Entropy of a four-state model with anisotropic exclusions on the square lattice

Each site of the infinite square lattice is in one of the states a, b, c, d. Neighbours along x must form one of the pairs ab, ac, ad, bc, and neighbours along y may not form the pairs ac or bd, in either order. All allowed configurations have weight 1. Bound κ = lim Z^(1/N), where Z sums these weights on a rectangle of N sites with free boundaries. The entropy per site is ln κ.

Bounds are rounded outwards (lower ones down, upper ones up), and the gaps between them come from the printed numbers.

Let λₙ and μₙ be the growth factors of Z per row on an open strip and on a cylinder, with rows of n sites along y. Building Z column by column instead uses a matrix S that is symmetric, because the weights are mirror symmetric. Rayleigh's principle for S, with half of a strip as trial vector, gives κ^(n−m) ≥ λₙ/λₘ for odd m < n, and tr Sⁿ gives κⁿ ≤ μₙ for even n (Calkin–Wilf).

Each growth factor is the top eigenvalue of a transfer matrix T. Rows equivalent under spatial symmetry form one class. Entry (i, j) sums the weights of all rows of class j that can follow one of class i. Rows that are forbidden, or that nothing can follow, are left out.

Strip of 1, on a, b, c, d: T = [0 1 1 1; 1 0 1 0; 1 1 0 0; 1 0 0 0] has the characteristic factor x³ − x² − 3x + 1, so λ₁ ≈ 2.1701.
Strip of 2, on aa, ab, ad, bb, bc, cc, cd, dd: T = [0 0 0 1 2 1 2 1; 0 1 1 0 1 1 1 0; 0 1 1 0 0 0 0 0; 1 0 0 0 0 1 0 0; 1 1 0 0 1 0 0 0; 1 2 0 1 0 0 0 0; 1 1 0 0 0 0 0 0; 1 0 0 0 0 0 0 0] maps (42, 33, 12, 20, 27, 34, 20, 11) to (159, 126, 45, 76, 102, 128, 75, 42), so 45/12 ≤ λ₂ ≤ 42/11. Numerically, λ₂ ≈ 3.7865. Closing it changes nothing, so μ₂ = λ₂.
Cylinder of 3, on aaa, aab, aad, abb, add, bbb, bbc, bcc, ccc, ccd, cdd, ddd: T = [0 0 0 0 0 1 3 3 1 3 3 1; 0 0 0 1 1 0 1 2 1 2 1 0; 0 0 0 1 1 0 0 0 0 0 0 0; 0 1 1 0 0 0 0 1 1 1 0 0; 0 1 1 0 0 0 0 0 0 0 0 0; 1 0 0 0 0 0 0 0 1 0 0 0; 1 1 0 0 0 0 0 1 0 0 0 0; 1 2 0 1 0 0 1 0 0 0 0 0; 1 3 0 3 0 1 0 0 0 0 0 0; 1 2 0 1 0 0 0 0 0 0 0 0; 1 1 0 0 0 0 0 0 0 0 0 0; 1 0 0 0 0 0 0 0 0 0 0 0] maps (59, 38, 5, 24, 7, 17, 21, 30, 44, 27, 16, 10) to (353, 226, 31, 144, 43, 103, 127, 180, 262, 159, 97, 59), so 159/27 ≤ μ₃ ≤ 31/5. Numerically, μ₃ ≈ 5.9761.

Each eigenvalue lies between a Rayleigh quotient and the largest ratio (Tv)ᵢ/vᵢ of a positive vector (Collatz–Wielandt), and what follows uses those enclosures unrounded, or the exact values. The table takes the best m, and gives the least gap so far in ln κ over the entropy, Δ ≈ 0.58 per site. The time at n = 5 includes finding μ₅.
n | m | κ ≥ | κ ≤ | gap/Δ | time
2 | 1 | 1.7448 | 1.9459 | 19% | <0.01 s
3 | 1 | 1.7531 | – | 18% | <0.01 s
4 | 3 | 1.7648 | 1.8086 | 4.2% | <0.01 s
5 | 3 | 1.7665 | – | 4.1% | 0.02 s
6 | 5 | 1.7697 | 1.7890 | 1.9% | 0.09 s
7 | 5 | 1.7705 | – | 1.8% | 0.1 s
8 | 7 | 1.7722 | 1.7834 | 1.1% | 2 s
9 | 7 | 1.7727 | – | 1.0% | 3 s

The trial vector may also weight the states a, b, c, d along each side of the strip: (20, 1, 2, 1) lifts √(λ₅/λ₃) from 1.7665 to 1.7728. Strips and cylinders with rows along x give 1.766 ≤ κ ≤ 1.810 up to n = 6.

Altogether 1.7728 ≤ κ ≤ 1.7834, so 0.5725 ≤ ln κ ≤ 0.5786. With activities exp(∓0.2) for state a, μ₈ gives κ ≤ 1.6586 and κ ≤ 1.9257. By convexity, with κ ≥ 1.7728, its share ρ of the sites obeys 0.332 ≤ ρ ≤ 0.414.